Freezing one spin at a time: a lower bound for a C₁₃H₁₃ cation with one hexagon in the Hubbard model

The neutral parent is C₁₃H₁₃, with the SMILES [CH2]C(=C)c1ccc(C=CC=C)cc1. Its 13 carbons, numbered in that order, have one π orbital each, and the 13 bonds are 1–2–3, 4–5–…–11, 12–13, 2–4, 4–13 and 7–12. The Hamiltonian is H = −t Σ hᵢⱼ + U Σ nᵢ↑nᵢ↓, where hᵢⱼ = Σσ (c†ᵢσ cⱼσ + h.c.) hops along a bond. Here t = 1 and U = 2, so energies are in units of t.

We bound E₀, the lowest energy of this finite lattice model with 12 π electrons, from below using only 13×13 matrices.

Bounds are rounded outwards (lower ones down, upper ones up), unless marked “about”. Gaps and percentages come from the printed numbers.

The Hückel levels are ±2.258, ±1.858, ±1.499, ±1 (twice), ±0.450 and 0, so 12 free electrons close a shell below a gap of 0.450. Minimizing the one-body part and the interaction separately gives about −16.13. From above, the best determinant found, with Sᶻ = 1, gives −10.598 and a matrix-product state of bond dimension 200 gives E₀ ≤ −11.320, a correlation energy of 0.722.

Every multiplet has a state with six electrons of each spin. Write H = H↑ + H↓, where H↑ has the up spins' one-body terms and half of the interaction. The down electrons don't move in H↑ (a Falicov–Kimball model), so its minimum is found by freezing them on six atoms, raising those by 1, and filling the lowest six levels. H↓ has the same minimum. There are 1,716 patterns, in 764 symmetry classes, and all were bounded in interval arithmetic in 0.07 s. These are the lowest eight and the highest two. A bond is cut if just one of its ends holds a frozen electron.

frozen on | equivalent patterns | bonds cut | moving electrons there | energy ≥
{1, 3, 4, 6, 8, 12} | 1 | 11 | 1.47 | −6.1209
{1, 3, 6, 8, 10, 12} | 1 | 10 | 1.48 | −6.1158
{1, 3, 4, 6, 8, 10} | 2 | 11 | 1.50 | −6.1075
{1, 3, 5, 9, 11, 13} | 1 | 9 | 1.51 | −6.0944
{1, 3, 5, 7, 9, 11} | 2 | 10 | 1.51 | −6.0943
{1, 3, 4, 6, 10, 12} | 1 | 11 | 1.52 | −6.0859
{1, 3, 4, 6, 11, 12} | 1 | 10 | 1.52 | −6.0798
{1, 3, 4, 6, 9, 11} | 2 | 10 | 1.53 | −6.0732
{4, 5, 6, 9, 12, 13} | 1 | 5 | not unique | −5.2424
{4, 5, 6, 7, 12, 13} | 1 | 2 | not unique | −5.1628

With {1, 3, 4, 6, 8, 12} frozen, the filled levels are −1.824, −1.573, −1.257, −0.664, −0.618 and −0.185, and the next is 1.000. Before rounding, the filled levels add up to the table's first energy, so E₀ ≥ 2×(−6.1209) = −12.2418. That closes 81% of the distance from −16.13 to the upper bound and leaves 128% of the correlation energy.

Nothing yet makes the frozen and the moving electrons share one density, as the two spins do at Sᶻ = 0 in any multiplet. Adding Σ wᵢ(nᵢ↑ − nᵢ↓) to H↑ and subtracting it from H↓ leaves H unchanged, and keeps the halves mirror images. A moving electron now pays wᵢ and a frozen one −wᵢ. The table gives mean densities per spin and atom for the pattern above, each rounded on its own, and tuned values of w, with w₁ = 0.

equivalent atoms | frozen | moving | trial state | w
1, 3 | 1 | 0.15 | 0.48 | 0
2 | 0 | 0.65 | 0.48 | 0.15
4 | 1 | 0.31 | 0.45 | 0.13
5, 13 | 0 | 0.70 | 0.48 | 0.13
6, 12 | 1 | 0.29 | 0.47 | 0.12
7 | 0 | 0.67 | 0.46 | 0.14
8 | 1 | 0.27 | 0.42 | 0.1
9 | 0 | 0.68 | 0.43 | 0.1
10 | 0 | 0.49 | 0.46 | 0.12
11 | 0 | 0.64 | 0.44 | 0.08

lowest patterns now | bonds cut | filled levels' sum ≥ | Σw over the pattern | energy ≥
{4, 6, 8, 9, 11, 12} | 10 | −5.2648 | 0.65 | −5.9148
{1, 2, 5, 7, 11, 13} | 10 | −5.2821 | 0.63 | −5.9121
{2, 6, 8, 9, 11, 12} | 10 | −5.2410 | 0.67 | −5.9110
{1, 5, 7, 9, 11, 13} | 11 | −5.3303 | 0.58 | −5.9103
{1, 2, 5, 7, 10, 13} | 11 | −5.2340 | 0.67 | −5.9040
{1, 3, 4, 6, 8, 12} | 11 | −5.4338 | 0.47 | −5.9038

So E₀ ≥ 2×(−5.9148) = −11.8296, and the gap shrinks by 45%, to 71% of the correlation energy. For other U and electron numbers N the same steps give:

U | N | a lowest pattern at w = 0 | bonds cut | E₀ ≥ | with tuned w | E₀ ≤ (determinant)
−4 | 12 | {2, 5, 7, 9, 11, 13} | 13 | −32.613 | −32.395 | −30.033
0.5 | 12 | {1, 3, 4, 6, 8, 12} | 11 | −14.956 | −14.789 | −14.694
4 | 12 | {1, 3, 6, 8, 10, 12} | 10 | −9.919 | −9.421 | −6.883
8 | 12 | {1, 3, 6, 8, 10, 12} | 10 | −7.514 | −6.985 | −4.234
16 | 12 | {1, 3, 6, 8, 10, 12} | 10 | −5.695 | −5.289 | −2.986
2 | 10 | {1, 3, 8, 9, 11} | 5 | −13.096 | −12.207 | −11.200
2 | 14 | {2, 5, 7, 9, 10, 11, 13} | 11 | −10.242 | −9.830 | −8.598